Lower bounds from smaller clusters, for charges (−3, +4, −2, +1) of masses (10, 5, 1.5, 1) in a plane

Four point charges move in a continuous plane, with H = Σ pᵢ²/2mᵢ + Σᵢ<ⱼ qᵢqⱼ/rᵢⱼ and ħ = 1. Particles 1 to 4 have charges −3, +4, −2, +1 and masses 10, 5, 1.5, 1. E is the bottom of the spectrum, at zero total momentum. Labels such as 12 name groups of particles. Bound E by splitting H.

Bounds are rounded outwards (lower ones down, upper ones up). Gaps, and percentages of them, come from the printed numbers.

If H is split into pieces, E is at least the sum of their ground energies. An attraction −g/r with kinetic energy νk²/2, where the momentum k is conjugate to the separation, has the ground energy −2g²/ν. An isolated pair has ν = 1/mᵢ + 1/mⱼ:
attracting pairs | g | ν | energy alone
12 | 12 | 0.3 | −960
14 | 3 | 1.1 | −16.36
23 | 8 | 13/15 | −147.7
34 | 2 | 5/3 | −4.8

Drop the repulsions (13, 24) and divide each particle's kinetic energy equally among its attractions. Rounded down, the pairs get ν₁₂ = 0.15; ν₁₄ = 0.55; ν₂₃ = 13/30; ν₃₄ = 5/6, so E ≥ −2[144/0.15 + 9/0.55 + 64/(13/30) + 4/(5/6)] ≥ −2257.8. Better, particle 1 gives all to 12; 2 gives all to 12; 3 gives all to 23; 4 gives 0.6 to 14 and 0.4 to 34. Then ν₁₂ = 0.3; ν₁₄ = 0.6; ν₂₃ = 2/3; ν₃₄ = 0.4, and E ≥ −2[144/0.3 + 9/0.6 + 64/(2/3) + 4/0.4] = −1202.0.

At zero total momentum p₁ can be eliminated, and any combination Σcₙpₙ with cⱼ − cᵢ = 1 (and c₁ = 0) is conjugate to the separation of i and j. A semidefinite program picks
k₁₂ = p₂ + 0.43p₃ + 0.339p₄, ν₁₂ = 0.298
k₁₄ = 0.004p₂ + 0.026p₃ + p₄, ν₁₄ = 0.686
k₂₃ = −0.039p₂ + 0.961p₃ + 0.127p₄, ν₂₃ = 0.76
k₃₄ = −0.001p₂ − 0.13p₃ + 0.87p₄, ν₃₄ = 0.483
To three decimals, Σνk² is 0.299p₂² + 0.766p₃² + 1.098p₄² + 0.2p₂·p₃ + 0.199p₂·p₄ + 0.199p₃·p₄, and twice the kinetic energy is 0.3p₂² + 0.767p₃² + 1.1p₄² + 0.2p₂·p₃ + 0.2p₂·p₄ + 0.2p₃·p₄. Unrounded, the latter minus the former is positive semidefinite. So E ≥ −2[144/0.298 + 9/0.686 + 64/0.76 + 4/0.483] ≥ −1177.7.

A triple can also keep part of a repulsion. Each takes a positive part of the kinetic form, which fixes its three ν (rounded here, with their shares of the isolated values; the rest of each is spent in triples that lack that pair). Its energy is at least inf (hφ)/φ for its Hamiltonian h and any φ > 0 (Barta). Here log φ is a polynomial of 255 terms in compactified distances, and Bernstein expansions verify the infimum. With optimized shares:
124: potential −0.84/r₁₂ − 3/r₁₄ + 2.92/r₂₄, with ν₁₂ = 0.02093 (7.0%), ν₁₄ = 0.26697 (24%), ν₂₄ = 0.20837 (17%). Its pair 12 alone would have −67.42, and the triple is above −68.60.
123: potential −11.16/r₁₂ − 7.44/r₂₃ + 6/r₁₃, with ν₁₂ = 0.2791 (93%), ν₂₃ = 0.7022 (81%), ν₁₃ = 0.5972 (78%). Its pair 12 alone would have −892.5, and the triple is above −904.69.
234: potential −0.56/r₂₃ − 2/r₃₄ + 1.08/r₂₄, with ν₂₃ = 0.1608 (19%), ν₃₄ = 1.2944 (78%), ν₂₄ = 0.7027 (59%). Its pair 34 alone would have −6.18, and the triple is above −6.29.
No attraction goes to 134. So E ≥ −68.60 − 904.69 − 6.29 ≥ −979.6.

From above, 200 correlated Gaussians give E ≤ −974.2, in ball arithmetic. Relative to that energy:
pieces | E ≥ | gap | seconds
pairs, equal shares | −2257.8 | 132% | –
pairs, tuned shares | −1202.0 | 23% | –
pairs, mixed momenta | −1177.7 | 21% | 0.04
triples | −979.6 | 0.55% | 74
Thus −979.6 ≤ E ≤ −974.2, from the row for triples. Triples close 97% of the gap that pairs leave.

The rest is uncertified. The triples' own trial energies add up to −974.1, so all of their gap could come from bounding them, and not from the splitting. With the repulsions dropped, the best triples would give about −1170. In the Gaussian state the repulsion is 69.6 (13) and 12.5 (24), or 40% of the pairs' gap of 203.5. Each triple's mean in that state exceeds its bound. The last column is the loss, relative to |E|, of the best splitting without that triple and its copies.
triple | mean | excess, over all copies | loss without it
124 | −67.26 | 1.34 | 1.6%
123 | −901.17 | 3.52 | 16%
234 | −5.78 | 0.51 | under 0.5%

The relaxations' optimal ⟨1/r⟩, beside the Gaussian state's:
pairs | coupling | pairs' optimum | triples' optimum | Gaussians
12 | −12 | 161 | 160 | 160
13 | +6 | dropped | 11 | 11.6
14 | −3 | 17.5 | 3.3 | 3.13
23 | −8 | 42.1 | 12 | 12.1
24 | +4 | dropped | 3.1 | 3.12
34 | −2 | 16.6 | 4.3 | 3.57